Moments of a positive wave function for a cosine potential between two walls

(a) A particle on 0 < θ < π, with ψ = 0 at both ends, has H = −d²/dθ² + V with V = 2 cos 2θ (ħ²/2m = 1). E₀ is its lowest energy. Enclose E₀ by the method of Handy and Bessis, with no trial state.
(b) As in (a), with V = 8 cos 2θ.

Bounds are rounded outwards (lower ones down, upper ones up). Gaps and percentages come from the rounded numbers as printed.

(a) Writing ψ = f(θ) sin θ turns H into −∇² + V on f, where ∇²f = f″ + 2f′ cot θ, with weight sin²θ, and V gains the constant 1. With c = cos θ ∈ [−1, 1] and the constant 1 included, V = 4c² − 1.

The lowest eigenfunction f is positive, so μₙ = (c²ⁿ, f) are moments of a positive measure; set μ₀ = 1. Moving H onto the test function gives Eμₙ = (Hc²ⁿ, f), which fixes each next moment.

Eμ₀ = 4μ₁ − μ₀ gives μ₁ = (E + 1)/4. As c² ≥ 0, μ₁ ≥ 0, that is E ≥ −1. As 1 − c² ≥ 0, μ₀ − μ₁ ≥ 0, that is E ≤ 3.

Eμ₁ = −2μ₀ + 7μ₁ + 4μ₂ gives μ₂ = (E² − 6E + 1)/16. As c²(1 − c²) ≥ 0, μ₁ − μ₂ ≥ 0, that is −E² + 10E + 3 ≥ 0. Its real zeros are near −0.2915 and 10.3. It is negative on [−1, −0.3], so E₀ > −0.3. By Cauchy–Schwarz, μ₀μ₂ − μ₁² ≥ 0, that is E ≤ 0.

Eμ₂ = −12μ₁ + 23μ₂ + 4μ₃ gives μ₃ = (E³ − 29E² + 187E + 25)/64. By Cauchy–Schwarz with weight c², μ₁μ₃ − μ₂² ≥ 0, that is −2E³ + 15E² + 28E + 3 ≥ 0. Its real zeros are near −1.45, −0.114241 and 9.06. It is negative on [−0.3, −0.1143], so E₀ > −0.1143. By Cauchy–Schwarz with weight 1 − c², (μ₀ − μ₁)(μ₂ − μ₃) − (μ₁ − μ₂)² ≥ 0, that is −2E³ + 27E² − 84E − 9 ≥ 0. Its real zeros are near −0.103662, 5.11 and 8.49. It is negative on [−0.1036, 0], so E₀ < −0.1036.

Eμ₃ = −30μ₂ + 47μ₃ + 4μ₄ gives μ₄ = (E⁴ − 76E³ + 1670E² − 9484E − 1055)/256. By Cauchy–Schwarz with weight c² − c⁴, (μ₁ − μ₂)(μ₃ − μ₄) − (μ₂ − μ₃)² ≥ 0, that is −3E⁵ + 134E⁴ − 1746E³ + 6584E² + 4173E + 378 ≥ 0. Its real zeros are near −0.451, −0.110369, 9.05, 11.2 and 25.0. It is negative on [−0.1143, −0.1104], so E₀ > −0.1104. By Cauchy–Schwarz with weight c⁴, μ₂μ₄ − μ₃² ≥ 0, that is −E⁵ + 38E⁴ − 366E³ + 1000E² − 521E − 70 ≥ 0. Its real zeros are near −0.110129, 0.841, 3.36, 9.05 and 24.9. It is negative on [−0.1101, −0.1036], so E₀ < −0.1101.

So −0.11040 ≤ E₀ ≤ −0.11010, a gap of 0.016% of the zero-point energy (1.89). Numerically (uncertified) E₀ ≈ −0.110249. On the same scale the lower bounds −1.00000, −0.30000, −0.11430 and −0.11040 miss it by 47%, 10%, 0.21% and 0.0080%, and the upper bounds 3.00000, 0.00000, −0.10360 and −0.11010 by 165%, 5.8%, 0.35% and 0.0079%.

(b) With c = cos θ ∈ [−1, 1] and the constant 1 included, V = 16c² − 7.

Eμ₀ = 16μ₁ − 7μ₀ gives μ₁ = (E + 7)/16. As c² ≥ 0, μ₁ ≥ 0, that is E ≥ −7. As 1 − c² ≥ 0, μ₀ − μ₁ ≥ 0, that is E ≤ 9.

Eμ₁ = −2μ₀ + μ₁ + 16μ₂ gives μ₂ = (E² + 6E + 25)/256. As c²(1 − c²) ≥ 0, μ₁ − μ₂ ≥ 0, that is −E² + 10E + 87 ≥ 0. Its real zeros are near −5.583 and 15.6. It is negative on [−7, −5.6], so E₀ > −5.6. By Cauchy–Schwarz, μ₀μ₂ − μ₁² ≥ 0, that is E ≤ −3.

Eμ₂ = −12μ₁ + 17μ₂ + 16μ₃ gives μ₃ = (E³ − 11E² + 115E + 919)/4096. By Cauchy–Schwarz with weight c², μ₁μ₃ − μ₂² ≥ 0, that is −E³ − 3E² + 89E + 363 ≥ 0. Its real zeros are near −8.45, −4.3740 and 9.82. It is negative on [−5.6, −4.38], so E₀ > −4.38. By Cauchy–Schwarz with weight 1 − c², (μ₀ − μ₁)(μ₂ − μ₃) − (μ₁ − μ₂)² ≥ 0, that is −E³ + 21E² − 87E − 765 ≥ 0. Its real zero is near −4.0558. It is negative on [−4.05, −3], so E₀ < −4.05.

Eμ₃ = −30μ₂ + 41μ₃ + 16μ₄ gives μ₄ = (E⁴ − 52E³ + 1046E² − 916E − 25679)/65536. By Cauchy–Schwarz with weight c² − c⁴, (μ₁ − μ₂)(μ₃ − μ₄) − (μ₂ − μ₃)² ≥ 0, that is −3E⁵ + 131E⁴ − 1134E³ − 11434E² + 77985E + 405495 ≥ 0. Its real zeros are near −6.55, −4.27176 and 9.31. It is negative on [−4.38, −4.272], so E₀ > −4.272. By Cauchy–Schwarz with weight c⁴, μ₂μ₄ − μ₃² ≥ 0, that is −E⁵ + 17E⁴ + 198E³ + 82E² − 16181E − 61939 ≥ 0. Its real zeros are near −4.24656, 9.08 and 24.0. It is negative on [−4.246, −4.05], so E₀ < −4.246.

Eμ₄ = −56μ₃ + 73μ₄ + 16μ₅ gives μ₅ = (E⁵ − 125E⁴ + 5738E³ − 87130E² + 144229E + 2697991)/1048576. As c⁶(1 − c²)² ≥ 0, μ₃ − 2μ₄ + μ₅ ≥ 0, that is E⁵ − 157E⁴ + 7658E³ − 123418E² + 202981E + 3754983 ≥ 0. Its real zeros are near −4.263138, 9.34, 25.4, 46.3 and 80.3. It is negative on [−4.272, −4.2632], so E₀ > −4.2632. As c⁸(1 − c²) ≥ 0, μ₄ − μ₅ ≥ 0, that is −E⁵ + 141E⁴ − 6570E³ + 103866E² − 158885E − 3108855 ≥ 0. Its real zeros are near −4.254001, 9.10 and 26.1. It is negative on [−4.254, −4.246], so E₀ < −4.254.

So −4.2632 ≤ E₀ ≤ −4.2540, a gap of 0.25% of the zero-point energy (3.74). Numerically (uncertified) E₀ ≈ −4.25918. On the same scale the lower bounds −7.0000, −5.6000, −4.3800, −4.2720 and −4.2632 miss it by 73%, 36%, 3.2%, 0.34% and 0.11%, and the upper bounds 9.0000, −3.0000, −4.0500, −4.2460 and −4.2540 by 355%, 34%, 5.6%, 0.35% and 0.14%.